Two electrons in a row of four wells, in one dimension

Two electrons (ħ = m = 1) move in the continuum on the whole line, in the potential v(x) = −3/cosh²(x + 4) − 3/cosh²(x + 2) − 3/cosh²(x − 1) − 3/cosh²(x − 4). They have the softened Coulomb repulsion w(r) = 1/√(r² + 1). E is the lowest singlet, and E′ the lowest triplet.

Bounds, including those on v, orbital energies and Onsager's cost, are rounded outwards (lower ones down, upper ones up). Gaps and the percentage recovered come from the printed numbers.

Cutting the line at ±8 with Neumann conditions can only lower E, and v ≥ −0.005 outside. With one or two electrons out there, their repulsion dropped and the rest bounded as below, the energy is at least −2.649 − 0.005 = −2.654 or −2 × 0.005 = −0.010. So a lower bound for |x| < 8 holds on the whole line, up to −2.654.

Inside the cuts, orbitals 1 to 4 have energies of at least −2.649, −2.157, −2.051, −2.000. Dropping w gives E ≥ −2 × 2.649 = −5.298.

Onsager: w is positive definite, so the two electrons with countercharges 0.7, 0.7, 0.2 and 0.3 at −4, −2, 1 and 4 have energy ≥ 0, self-terms included. In place of their repulsion, v gains 0.7w(|x + 4|) + 0.7w(|x + 2|) + 0.2w(|x − 1|) + 0.3w(|x − 4|), at a cost of ½(2 + 0.7² + 0.7² + 0.2² + 0.3²)w(0) + 0.49w(2) + 0.2w(3) + 0.14w(5) + 0.21w(6) + 0.21w(8) ≤ 1.926. The new levels inside the cuts give E ≥ −2 × 1.579 − 1.926 = −5.084, recovering 31% of w's effect (about 0.684).

A preliminary trial state gives E ≤ −4.61. Bazley's inequality w ≥ P[P(w + c)⁻¹P]⁻¹P − c holds for any projection P and shift c > 0. If P keeps the orbital products with energy under the cutoff −4.61 + c, all others stay at or above −4.61, and a finite matrix gives the bound. For the orbitals (1,1) alone, ⟨w⟩ ≈ 0.730 would become 1/1.016 − 0.3 ≈ 0.684 at c = 0.3. The cutoff −4.31 keeps five singlets and gives −4.623. The best trial state's main configurations in the first eight orbitals have these uncertified weights.
orbitals | energy | in that matrix's lowest state | in the best trial state
(1,1) | −2 × 2.649 = −5.298 | 0.7687 | 0.5890
(1,2) | −2.649 − 2.157 = −4.806 | 0.2008 | 0.3326
(1,3) | −2.649 − 2.051 = −4.700 | 0.0289 | 0.0620
(2,3) | −2.157 − 2.051 = −4.208 | left out | 0.0034
(3,4) | −2.051 − 2.000 = −4.051 | left out | 0.0029
(2,4) | −2.157 − 2.000 = −4.157 | left out | 0.0023
(2,2) | −2 × 2.157 = −4.314 | 0.0015 | 0.0019
all others | – | 0.0001 | 0.0059

Rayleigh–Ritz with walls at ±8 gives upper bounds, and gaps are relative to w's effect, 0.684.
c | cutoff | Neumann states | lower | upper | gap | time
0.3 | −4.31 | 5 | −4.623 | −4.602 | 3.1% | 20 ms
1.5 | −3.11 | 13 | −4.6143 | −4.6130 | 0.19% | 20 ms
3 | −1.61 | 38 | −4.61388 | −4.61366 | 0.032% | 30 ms
10 | 5.39 | 188 | −4.6138169 | −4.6138112 | 0.00083% | 50 ms
Neumann cuts at ±5 give −4.807 inside and −3.986 outside, and walls there give −4.534. Neumann cuts at ±6 give −4.617 inside and −2.866 outside, and walls there give −4.611. Altogether −4.6138169 ≤ E ≤ −4.6138112.

The same method encloses the other state.
state | bound without w (inside the cuts) | main orbitals and weight | lower | upper | minus E
lowest triplet | −4.806 | (1,2), 72% | −4.5953275 | −4.5953232 | [0.0184837, 0.0184937]

Other repulsions give:
w | E | E′ − E
0.1/√(r² + 1) | [−5.22393, −5.22392] | [0.44385, 0.44388]
0.25/√(r² + 1) | [−5.11607, −5.11606] | [0.37145, 0.37148]
0.5/√(r² + 1) | [−4.93970, −4.93969] | [0.24939, 0.24941]
1.5/√(r² + 1) | [−4.51190, −4.51189] | [0.00038, 0.00041]